Moment hierarchy for the spin-1 Heisenberg model on the pendant-spin lonsdaleite lattice, J = (1, 0.5, 0.4)

Spins 1 sit on the infinite lonsdaleite lattice with one extra site hanging from every site. Its 3D cell has eight sites (A1 to A4, B1 to B4), and A2(−1,0,0) is A2 shifted by (−1,0,0) cells. Each cell's twelve bonds form three symmetry classes:
class 1, J₁ = 1: A1–A2, A1–A2(−1,0,0), A1–A2(0,1,0), A3–A4, A3–A4(−1,0,0), A3–A4(0,1,0) (making sheets)
class 2, J₂ = 0.5: A1–A3, A2–A4(0,0,−1) (making dimers)
class 3, J₃ = 0.4: A1–B1, A2–B3, A3–B4, A4–B2 (to the pendant sites, making dimers)
H = Σ J Sᵢ·Sⱼ counts each bond once, with ħ = 1. Bound the ground-state energy per site, e.

Bounds and proved ranges are rounded outwards (lower ends down, upper ends up), and a tiny safety margin can shift even round values. Gaps and percentages come from the printed numbers.

Let c₁, c₂, c₃ be the means of ⟨S·S⟩ over each class. Then e = 0.75 c₁ + 0.125 c₂ + 0.2 c₃. Squares give a first bound. Their four-spin terms cancel by S×S = iS, and an unbonded pair is given its extreme S·S.
Let S be A1's spin, and L₁ the sum over A2, A2(−1,0,0), A2(0,1,0), L₂ the spin of A3 and L₃ the spin of B1. For U = −5.16 S − L₁ − 0.47 L₂ − 0.78 L₃ + iS×(L₁ + 0.47 L₂ + 0.78 L₃) and V = 5.16 + S·(L₁ + 0.47 L₂ + 0.78 L₃),
  0 ≤ U†·U + V² = 79.8768 + 27.96 S·L₁ + 13.8885 S·L₂ + 22.3236 S·L₃ + 3L₁² + 2.82 L₁·L₂ + 4.68 L₁·L₃ + 0.6627 L₂² + 2.1996 L₂·L₃ + 1.8252 L₃².
On average S·L₁ = 3c₁, S·L₂ = c₂, S·L₃ = c₃, L₁² ≤ 12, L₁·L₂ ≤ 3, L₁·L₃ ≤ 3, L₂² = 2, L₂·L₃ ≤ 1 and L₃² = 2, so 83.88 c₁ + 13.8885 c₂ + 22.3236 c₃ ≥ −145.5522.
Multiplying by 0.008941 gives e ≥ −1.30139 + R, with the remainder R = 0.00003 c₁ + 0.00083 c₂ + 0.00041 c₃ (rounded away from zero). Since c₁ ≥ −2, c₂ ≥ −2 and c₃ ≥ −2, R ≥ −0.00254. So e ≥ −1.3040.

Any state bounds e from above. These repeat a unit along the given cell vectors, perhaps with commuting or disjoint gates on top, so that interval arithmetic can evaluate them on the infinite lattice.
optimized unit | repeated by | e ≤
eight unentangled spins | (1,0,0) (0,1,0) (0,0,1) | −1.075 + 10⁻⁶
eight spins with 12 commuting gates exp(−iθSᶻSᶻ), one a bond, in local axes | (1,0,0) (0,1,0) (0,0,1) | −1.2051
two 10-site and four 1-site clusters | (2,1,0) (1,2,0) (0,0,1) | −1.1638
two 10-site and four 1-site clusters joined by six 3-site gates | (2,1,0) (1,2,0) (0,0,1) | −1.2059

The matrix ⟨P†Q⟩ over any list of operators is positive semidefinite in every state. A ground state averaged over symmetries keeps its energy, so entries can be equated under translations and 24 point operations, and many vanish or coincide by spin symmetries and time reversal. Optimizing over the remaining entries, or moments, is a semidefinite program, whose dual certificate is verified in interval arithmetic. Lists are centred on A1 and B1, with 1 included, and reach is the sum of an operator's sites' distances from the centre, in bonds. For example, with A1, A2, A3 as sites 0 to 2, the matrix's real part, summed over components, includes
P \ Q | S₀ | S₁ | S₂ | iS₀×S₁ | iS₀×S₂
S₀ | 2 | c₁ | c₂ | −c₁ | −c₂
S₁ | c₁ | 2 | ⟨S₁·S₂⟩ | c₁ | 0
S₂ | c₂ | ⟨S₁·S₂⟩ | 2 | 0 | c₂
iS₀×S₁ | −c₁ | c₁ | 0 | 4 − c₁ − ⟨(S₀·S₁)²⟩ | 2⟨S₁·S₂⟩ − Re⟨(S₀·S₁)(S₀·S₂)⟩
iS₀×S₂ | −c₂ | 0 | c₂ | 2⟨S₁·S₂⟩ − Re⟨(S₀·S₁)(S₀·S₂)⟩ | 4 − c₂ − ⟨(S₀·S₂)²⟩

rung | operators added (how many at each centre) | moments | e ≥ | relative gap to −1.2059 | uncertified c₁, c₂, c₃ | seconds
1 | Sᵢ to reach 1 (6+2) | 7 | −2.1501 | 78% | −2.00, −2.00, −2.00 | <0.1
2 | Sᵢ to reach 3 (59+22) | 96 | −2.1501 | 78% | −2.00, −2.00, −2.00 | <0.1
3 | Sᵢ·Sⱼ on bonds to reach 5 (69+21) | 232 | −2.1501 | 78% | −2.00, −2.00, −2.00 | <0.1
4 | Sᵢ×Sⱼ on bonds to reach 5 (69+21) | 490 | −1.2803 | 6.2% | −1.21, −1.03, −1.21 | 0.3
5 | rank-2 SᵢSⱼ on bonds to reach 5 (69+21) | 490 | −1.2802 | 6.2% | −1.21, −1.03, −1.21 | 0.4
6 | products of spins two steps apart to reach 2 (78+12) | 1161 | −1.2397 | 2.8% | −1.18, −0.98, −1.15 | 1
7 | three-spin products to reach 2 (40+0) | 1302 | −1.2374 | 2.6% | −1.18, −0.98, −1.15 | 2
8 | Sᵢ to reach 5 (239+128); Sᵢ×Sⱼ on bonds to reach 7 (158+69); three-spin products to reach 3 (104+16) | 4251 | −1.2319 | 2.2% | −1.18, −0.98, −1.14 | 57
Rank 2 is the symmetric traceless part of the tensor product, and pairs two steps apart get all three products. Three-spin products live on connected triples, as Sᵢ(Sⱼ·Sₖ) and Sᵢ·(Sⱼ×Sₖ). The levels of a two-arm star require c₂ + c₃ ≥ −3, but rungs 1, 2 and 3 have −4.00, −4.00 and −4.00. Rung 4 has −2.24.

Starting from rung 7's −1.2374, each group of operators is either dropped or extended by one shell, and the extensions' gains were used to choose rung 8:
operators | e ≥ if dropped | next reach (how many) | moments | e ≥ if extended
Sᵢ | −1.2899 | 4 (128+59) | 1809 | −1.2353
Sᵢ·Sⱼ on bonds | −1.2453 | 7 (158+69) | 1729 | −1.2374
Sᵢ×Sⱼ on bonds | −1.2794 | 7 (158+69) | 2145 | −1.2350
rank-2 SᵢSⱼ on bonds | −1.2374 | 7 (158+69) | 2572 | −1.2374
products of spins two steps apart | −1.2469 | not run | – | –
three-spin products | −1.2397 | 3 (104+16) | 1763 | −1.2356
Dropping Sᵢ costs most, 0.0525 or 167% of that rung's gap. Of the extensions that were run, that of Sᵢ×Sⱼ on bonds gains most, 0.0024 or 7.6% of that rung's gap.

Rung 8 raises the −1.3040 worked out above to −1.2319, with a separate certificate that isn't printed. So −1.2319 ≤ e ≤ −1.2059, which is 0.1309 to 0.1569 below the unentangled state's −1.075. Quantum Monte Carlo on 1152 sites at temperature 1/20 gives an uncertified −1.2213 ± 0.0003, 41% of the way from the lower bound to the upper. Minimizing and maximizing a mean under rung 7 and e ≤ −1.2059 bounds it too.
symmetry-averaged mean | rung 8, uncertified | best trial state | proved range
c₁ | −1.176 | −1.174 | −1.237 to −1.067
c₂ | −0.975 | −0.841 | −1.265 to −0.587
c₃ | −1.139 | −1.101 | −1.386 to −0.849
S·S on A1–B3 (2 steps) | 0.944 | not run | 0.715 to 0.993
S·S on A1–B4 (2 steps) | 0.919 | not run | 0.410 to 0.998
S·S on A1–A3(0,0,−1) (3 steps) | −0.839 | not run | −1.184 to −0.306
S·S on A1–A3(1,0,0) (3 steps) | −0.838 | not run | not run
S·S on A1–B4(0,0,−1) (4 steps) | 0.918 | not run | not run

At other values of J₃, rung 7 and a state with commuting gates, its repeating unit and angles chosen afresh for each row, give these bounds, beside the rung's uncertified means:
J₃ | e ≥ | e ≤ | relative gap | c₁ | c₂ | c₃ | S·S on A1–B3
−0.2 | −1.1240 | −1.0923 | 2.9% | −1.21 | −1.00 | 0.91 | −0.93
0 | −1.0393 | −0.9991 | 4.0% | −1.22 | −0.99 | 0.00 | 0.00
0.2 | −1.1288 | −1.0973 | 2.9% | −1.20 | −0.99 | −1.02 | 0.92
0.6 | −1.3570 | −1.3212 | 2.7% | −1.15 | −0.96 | −1.24 | 0.95
0.8 | −1.4856 | −1.4441 | 2.9% | −1.12 | −0.94 | −1.32 | 0.94
1.2 | −1.7640 | −1.7064 | 3.4% | −1.04 | −0.87 | −1.45 | 0.90